Is there a bond in the 7iφg state of an electron and the charges 0.8 and 0.8?

An electron in ℝ³ has H = −½Δ − 0.8/r_A − 0.8/r_B in atomic units, with A and B fixed R apart. In ξ = (r_A+r_B)/R and η = (r_B−r_A)/R, the level that becomes 7i in the united atom, 7iφg, has axial angular momentum m = 3, no node in ξ and 3 nodes in η. With its energy E(R), does W = E + 0.64/R have a well, or dip under its limit at infinite R?

Bounds are rounded outwards (lower ones down, upper ones up), with the well's depth rounded down and distances after "good to" up. The percentage comes from the printed numbers.

At large R, 7iφg becomes the antisymmetric pair of n = 5 parabolic states with n₁ = 0, n₂ = 1, at −8/625. There W ≈ −0.01280 − 4/(25R) − 15/(2R²) + 1125/(4R³) (uncertified), which attracts at long range through the charges 0.8 and −0.2 of the fragments.

With E = −2p²/R², 2r_Ar_B(H−E) is the sum of X = −∂(ξ²−1)∂ + 9/(ξ²−1) + p²(ξ²−1) − 1.6Rξ on ξ > 1 and Y = −∂(1−η²)∂ + 9/(1−η²) + p²(1−η²) on |η| < 1. X's lowest eigenvalue α and Y's fourth β grow with p and cancel at the level, so 7iφg lies above a trial energy exactly when α + β > 0 there. On Laguerre and Legendre series, X and Y are diagonal plus a sum of squares. Dropping the squares beyond a cut gives exact floors under α and β, and zeroing the coefficients beyond it gives ceilings.
An uncertified scan of the curve suggests three distances, and their energies the trial value W = −0.015, where p² = 0.32R + 0.0075R²:
R = 60, p² ≈ 46.200: α ≥ −69 and β ≥ 70, so α + β ≥ 1.
R = 80, p² ≈ 73.600: α ≤ −88.1 and β ≤ 87.4, so α + β ≤ −0.7.
R = 100, p² ≈ 107.00: α ≥ −107.0 and β ≥ 107.3, so α + β ≥ 0.3.
So W is under −0.015 at 80 but above it at 60 and 100, and has a minimum between. Shorter cuts at N Laguerre and L Legendre terms of the right parity show how many that takes:
N | L | W(60) ≥ | W(80) ≤ | W(100) ≥ | well? | time
2 | 3 | −0.01685 | −0.01493 | −0.01792 | undecided | 10 ms
2 | 4 | −0.01519 | −0.01512 | −0.01677 | undecided | 10 ms
3 | 5 | −0.01458 | −0.01518 | −0.01498 | yes | 10 ms
3 | 6 | −0.01458 | −0.01518 | −0.01494 | yes | 10 ms

Closer triples narrow it. W(80) is at least 1.2×10⁻⁶ under W(78) and 6.3×10⁻⁶ under W(82). W(79.2) is at least 7.9×10⁻⁸ under W(79) and 1.4×10⁻⁹ under W(79.4). So a minimum lies within 0.2 of 79.2, where W ≤ −0.01518.

Here are more enclosures along 7iφg. The kinetic energy T, and W's slope, which the virial theorem gives as −(W+T)/R from unrounded values, are uncertified.
R | E | W + 8/625 | T | slope
48 | [−0.02627, −0.02626] | [−0.00014, −0.00012] | 0.0229 | −0.00021
63 | [−0.02494, −0.02493] | [−0.00199, −0.00197] | 0.0186 | −6.1×10⁻⁵
80 | [−0.02319, −0.02318] | [−0.00239, −0.00238] | 0.0151 | 1×10⁻⁶
99 | [−0.02142, −0.02141] | [−0.00216, −0.00214] | 0.0131 | 1.8×10⁻⁵
130 | [−0.01933, −0.01932] | [−0.00161, −0.00159] | 0.0125 | 1.5×10⁻⁵
200 | [−0.01697, −0.01696] | [−0.00097, −0.00096] | 0.0127 | 5.6×10⁻⁶
300 | [−0.01555, −0.01554] | [−0.00062, −0.00060] | 0.0127 | 2.3×10⁻⁶

To cover the gaps between these points, note that the product RE falls as R grows, with slope −T. So a floor under E at R keeps W ≥ −0.017 inwards as far as (RE + 0.64)/(−0.017):
E(300) ≥ −0.0156 gives RW ≥ −4.04, good to 238.
E(238) ≥ −0.0163 gives RW ≥ −3.2394, good to 191.
E(191) ≥ −0.0172 gives RW ≥ −2.6452, good to 156.
E(156) ≥ −0.0182 gives RW ≥ −2.1992, good to 130.
E(130) ≥ −0.0194 gives RW ≥ −1.882, good to 111.
E(111) ≥ −0.0205 gives RW ≥ −1.6355, good to 97.
E(97) ≥ −0.0216 gives RW ≥ −1.4552, good to 86.
E(86) ≥ −0.0226 gives RW ≥ −1.3036, good to 76.7.
E(76.7) ≥ −0.0236 gives RW ≥ −1.17012, good to 68.9.
E(68.9) ≥ −0.0244 gives RW ≥ −1.04116, good to 61.3.
E(61.3) ≥ −0.0252 gives RW ≥ −0.90476, good to 53.3.
E(53.3) ≥ −0.0259 gives RW ≥ −0.74047, good to 43.6.
E(43.6) ≥ −0.0266 gives RW ≥ −0.51976, good to 31.
E(31) ≥ −0.0269 gives RW ≥ −0.1939, good to 12.
E(12) ≥ −0.0264 gives RW ≥ 0.3232, good to 0.
That is 15 steps. W ≥ −0.0156 takes 33 steps (0.3 s). W ≥ −0.01525 takes 82 steps (0.6 s).

So the least W for R ≤ 300 is in [−0.01525, −0.01518], a gap of 2.9% of the depth 0.00238 that comes next. 7iφg is bound by at least 0.00238 hartree (0.064 eV) against −8/625. Multiplying both charges by t, at R/t, multiplies E by t² and the repulsion by t³, so it stays bound for t < 1 + 0.00238×79.2/0.64, which is at least 1.29.